Charge transfer with four strictly correlated electrons on 9 sites of a Lieb lattice

A finite lattice model has four electrons, at most one per site. The sites are A (0,0), B (1,0), C (2,0), D (2,1), E (0,2), F (1,2), G (3,2), H (4,2), J (2,3):

  A B C
      D
  E F   G H
      J

The Coulomb pair energy 100/r is rounded to w = 100, 71, 50, 45, 35, 33, 32, 28, 25, 22 at squared distances r² = 1, 2, 4, 5, 8, 9, 10, 13, 16, 20. For 0 ≤ x ≤ 0.9 the mean occupations are ρ = A x, B 0.5, C 1 − x, D 0.4, E 0.5, F 0.3, G x, H 0.9 − x, J 0.4. A plan is a mixture of configurations (lists of occupied sites) with these means, and V(x) is the least mean repulsion of any plan.

The pair energies are
    B   C   D  E   F  G   H  J
A 100  50  45 50  45 28  22 28
B     100  71 45  50 35  28 32
C         100 35  45 45  35 33
D             45  71 71  45 50
E                100 33  25 45
F                    50  33 71
G                       100 71
H                           45

Lower bounds. For a potential u on the sites, let c be the least of repulsion minus summed u over the 126 configurations. Averaging over a plan gives V(x) ≥ c + Σ u_i ρ_i(x), a line of slope u_A + u_G − u_C − u_H. Each u below is optimal at the stated x, and a configuration that attains c is in brackets.
1. At x = 0, u = (5, 66, 92, 90, 11, 41, 32, 0, 23) has c = 230 − 138 = 92 (ACFH) and Σuρ = 188 − 55x, so V ≥ 280 − 55x.
2. At x = 0.9, u = (61, 86, 41, 72, 28, 50, 45, 0, 36) has c = 308 − 242 = 66 (ABFG) and Σuρ = 156.2 + 65x, so V ≥ 222.2 + 65x.
3. Lines 1 and 2 cross at x ≈ 0.48, where u = (12, 64, 62, 68, 17, 39, 40, 0, 29) has c = 241 − 131 = 110 (ACEG) and Σuρ = 153 − 10x, so V ≥ 263 − 10x.
4. Lines 1 and 3 cross at x ≈ 0.38, where u = (12, 71, 91, 90, 17, 46, 33, 0, 29) has c = 263 − 182 = 81 (ACFG) and Σuρ = 196.4 − 46x, so V ≥ 277.4 − 46x.
5. Lines 2 and 3 cross at x ≈ 0.54, where u = (50, 86, 45, 68, 17, 39, 41, 0, 29) has c = 294 − 206 = 88 (ABGJ) and Σuρ = 147 + 46x, so V ≥ 235 + 46x.
6. Lines 1 and 4 cross at x ≈ 0.29, where u = (4, 65, 91, 90, 11, 42, 33, 0, 23) has c = 263 − 170 = 93 (ACFG) and Σuρ = 186.8 − 54x, so V ≥ 279.8 − 54x.
7. Lines 2 and 5 cross at x ≈ 0.67, where u = (54, 86, 41, 68, 21, 43, 41, 0, 29) has c = 308 − 224 = 84 (ABFG) and Σuρ = 146.2 + 54x, so V ≥ 230.2 + 54x.
8. Lines 2 and 7 cross at x ≈ 0.73, where u = (58, 86, 41, 72, 25, 47, 45, 0, 33) has c = 308 − 236 = 72 (ABFG) and Σuρ = 152.6 + 62x, so V ≥ 224.6 + 62x.

Upper bounds. At both ends, and wherever the highest line changes, a plan attains it:
x = 0: 0.3 BCFH + 0.3 CDEH + 0.2 BCHJ + 0.1 CDEJ + 0.1 CEHJ costs 0.3·291 + 0.3·285 + 0.2·273 + 0.1·308 + 0.1·218 = 280.
Lines 1 and 6, x = 0.2: 0.2 ACFH + 0.2 BCEG + 0.2 BDHJ + 0.1 BCFH + 0.1 CDEH + 0.1 CDEJ + 0.1 CEHJ costs 0.2·230 + 0.2·293 + 0.2·271 + 0.1·291 + 0.1·285 + 0.1·308 + 0.1·218 = 269.
Lines 6 and 4, x = 2.4/8 = 0.3: 0.2 ACFH + 0.2 BCEG + 0.2 BDHJ + 0.1 ACFG + 0.1 BDEH + 0.1 CDEJ + 0.1 CEHJ costs 0.2·230 + 0.2·293 + 0.2·271 + 0.1·263 + 0.1·259 + 0.1·308 + 0.1·218 = 263.6.
Lines 4 and 3, x = 14.4/36 = 0.4: 0.3 ACFG + 0.2 BDEH + 0.1 ACHJ + 0.1 BCEG + 0.1 BDEJ + 0.1 BDHJ + 0.1 CEHJ costs 0.3·263 + 0.2·259 + 0.1·213 + 0.1·293 + 0.1·288 + 0.1·271 + 0.1·218 = 259.
Lines 3 and 5, x = 28/56 = 0.5: 0.3 ACFG + 0.2 ACEG + 0.2 BDHJ + 0.1 BDEH + 0.1 BDEJ + 0.1 BEHJ costs 0.3·263 + 0.2·241 + 0.2·271 + 0.1·259 + 0.1·288 + 0.1·220 = 258.
Lines 5 and 7, x = 4.8/8 = 0.6: 0.3 ACFG + 0.1 ABGJ + 0.1 ACEG + 0.1 ADHJ + 0.1 BDEG + 0.1 BDEH + 0.1 BDEJ + 0.1 BEHJ costs 0.3·263 + 0.1·294 + 0.1·241 + 0.1·235 + 0.1·300 + 0.1·259 + 0.1·288 + 0.1·220 = 262.6.
Lines 7 and 8, x = 5.6/8 = 0.7: 0.2 ABFG + 0.2 ACEG + 0.2 ADHJ + 0.1 ACFG + 0.1 BDEG + 0.1 BDEJ + 0.1 BEGJ costs 0.2·308 + 0.2·241 + 0.2·235 + 0.1·263 + 0.1·300 + 0.1·288 + 0.1·261 = 268.
Lines 8 and 2, x = 2.4/3 = 0.8: 0.2 ABFG + 0.2 ADEG + 0.1 ABGJ + 0.1 ACEG + 0.1 ACFG + 0.1 ADHJ + 0.1 BDEJ + 0.1 BEGJ costs 0.2·308 + 0.2·272 + 0.1·294 + 0.1·241 + 0.1·263 + 0.1·235 + 0.1·288 + 0.1·261 = 274.2.
x = 0.9: 0.3 ADEG + 0.2 ABFG + 0.2 ABGJ + 0.1 ACFG + 0.1 ADEJ + 0.1 BEGJ costs 0.3·272 + 0.2·308 + 0.2·294 + 0.1·263 + 0.1·263 + 0.1·261 = 280.7.
Mixing neighbouring plans attains it in between, so V is exact throughout. Its greatest sag below its end-to-end chord is 22.39, and relative to that the largest gap was 21% with 2 lines, 11% with 3 or 4, 2.6% with 5 or 6 and 0.97% with 7.

At a kink two potentials are optimal, so their difference stops a combination of counts n from fluctuating:
x | slope | in every optimal plan
0.2 | −55 → −54 | n(FG) − n(ABC) = −1
0.3 | −54 → −46 | 4n(A) + 3n(BEJ) + 2n(F) = 6, and also n(CDGH) = 2
0.4 | −46 → −10 | 7n(G) − 7n(BF) − 22n(D) − 29n(C) = −29, and also n(CD) = 1
0.5 | −10 → 46 | 38n(A) + 22n(B) + n(G) − 17n(C) = 22, and also n(AB) = 1
0.6 | 46 → 54 | n(AEF) − n(C) = 1
0.7 | 54 → 62 | n(BCH) = 1
0.8 | 62 → 65 | n(AEFJ) = 2
For any bias b between −10 and 46, V(x) − bx is least at x = 0.5.